An electron and a repulsive charge in a disc with a magnetic field and a Robin wall: Temple and Lehmann bounds

In effective atomic units, H = ½(−i∇ + A)² + 1/r acts in the 2D continuum region r < 3, with ∂ψ/∂r = −0.25ψ at r = 3. The vector potential A_φ = 0.25r describes a uniform field B = 0.5. States go as e^(imφ). Enclose E, the second level with m = −1. Levels are counted within that sector.

Bounds, including intermediate ones, are rounded outwards (lower ones down, upper ones up). Gaps and percentages come from the printed numbers.

If E < ρ ≤ E₃, the third level, then (H − E)(H − ρ) ≥ 0. That gives Temple's E ≥ ⟨H⟩ − variance/(ρ − ⟨H⟩) whenever ⟨H⟩ < ρ. Here ½(m/r + A_φ)² = 0.5/r² − 0.25 + 0.03125r². Since 1/r − 0.25 + 0.03125r² ≥ 0.344, and the third level without it is at least 4.132, E₃ ≥ 4.476. Rounding down, take ρ = 4.4.

Put r = 3x and write the radial function as r f(x). On 0 < x < 1,
  Hf = [−16x f″ − 48f′ + (96 − 72x + 81x³)f]/(288x).
The measure is x³ dx, and f needs f′(1) = −(7/4)f(1). The first three basis functions are
  f₁ = 11 − 7x,  Hf₁ = (29/6)/x − 61/12 + (7/4)x + (99/32)x² − (63/32)x³
  f₂ = 15x − 11x²,  Hf₂ = −(5/2)/x + 89/9 − (89/12)x + (11/4)x² + (135/32)x³ − (99/32)x⁴
  f₃ = 19x² − 15x³,  Hf₃ = −76/9 + (113/6)x − (39/4)x² + (15/4)x³ + (171/32)x⁴ − (135/32)x⁵
i, j | ⟨fᵢ, fⱼ⟩ | ⟨fᵢ, Hfⱼ⟩ | ⟨Hfᵢ, Hfⱼ⟩
1, 1 | 457/60 | 62401/11520 | 4738699/1105920
1, 2 | 19/3 | 172429/40320 | 7723129/2903040
2, 2 | 307/56 | 940469/241920 | 4891073/1658880
1, 3 | 905/168 | 285143/80640 | ≈2.04384605
2, 3 | 403/84 | 106333/30240 | ≈2.92090487
3, 3 | 103/24 | 4522787/1330560 | ≈3.43805595

The 2×2 secular equation ε² − 3.12318ε + 1.68386 ≈ 0 has roots 0.69286 and 2.4304 (rounded up), so E ≤ 2.4304. Lehmann's vector, which maximizes the Temple bound, is near
  f = 11f₁ − 13f₂ = 121 − 272x + 143x²,
  Hf = (257/3)/x − 6641/36 + (347/3)x − (55/32)x² − (153/2)x³ + (1287/32)x⁴,
with ⟨H⟩ ≈ 2.430 and variance 1.056. Subtracting 1.056/1.97 ≈ 0.536 gives E ≥ 1.894.
The 3×3 secular equation ε³ − 8.43666ε² + 17.9052ε − 8.67976 ≈ 0 has roots 0.69174, 2.3078 and 5.4372 (rounded up), so E ≤ 2.3078. Lehmann's vector is near
  f = 3f₁ + 5f₂ − 10f₃ = 33 + 54x − 245x² + 150x³,
  Hf = 2/x + 4271/36 − (1321/6)x + (3857/32)x² − (357/16)x³ − (2205/32)x⁴ + (675/16)x⁵,
with ⟨H⟩ ≈ 2.3107 and variance 0.2203. Subtracting 0.2203/2.089 ≈ 0.1055 gives E ≥ 2.205.

More polynomials close the gap, which is given relative to Δ = E₃ − E ≈ 2.62:
functions | Ritz upper | Temple with Ritz's vector | Lehmann lower | gap/Δ | seconds
2 | 2.44 | 1.89 | 1.89 | 0.21 | 0.002
3 | 2.308 | 2.199 | 2.210 | 0.037 | 0.003
4 | 2.282 | 2.256 | 2.269 | 0.0050 | 0.005
5 | 2.2788 | 2.2765 | 2.2773 | 5.7e-4 | 0.005
7 | 2.2785589 | 2.2785466 | 2.2785509 | 3.1e-6 | 0.008
9 | 2.278558417 | 2.278558388 | 2.278558399 | 6.9e-9 | 0.02

The lower bound that each floor gives, with three functions (the last is min Hψ/ψ for a polynomial with two nodes):
floor | ρ | Lehmann
potential's minimum | 4.476 | 2.2136
local energy | 4.89 | 2.2300
At ρ = 4.4, raising the lower bound from 2.210 to 2.278558399 closes 70% of the 3-function gap.

Local-energy bounds on the lowest level at five values of m:
m | lower | upper
1 | 1.1916 | 1.1917
0 | 0.8012 | 0.8013
−1 | 0.6916 | 0.6917
−2 | 0.7732 | 0.7733
−3 | 0.9992 | 0.9993
So E lies above the lowest levels of m = 1, 0, −1, −2 and −3.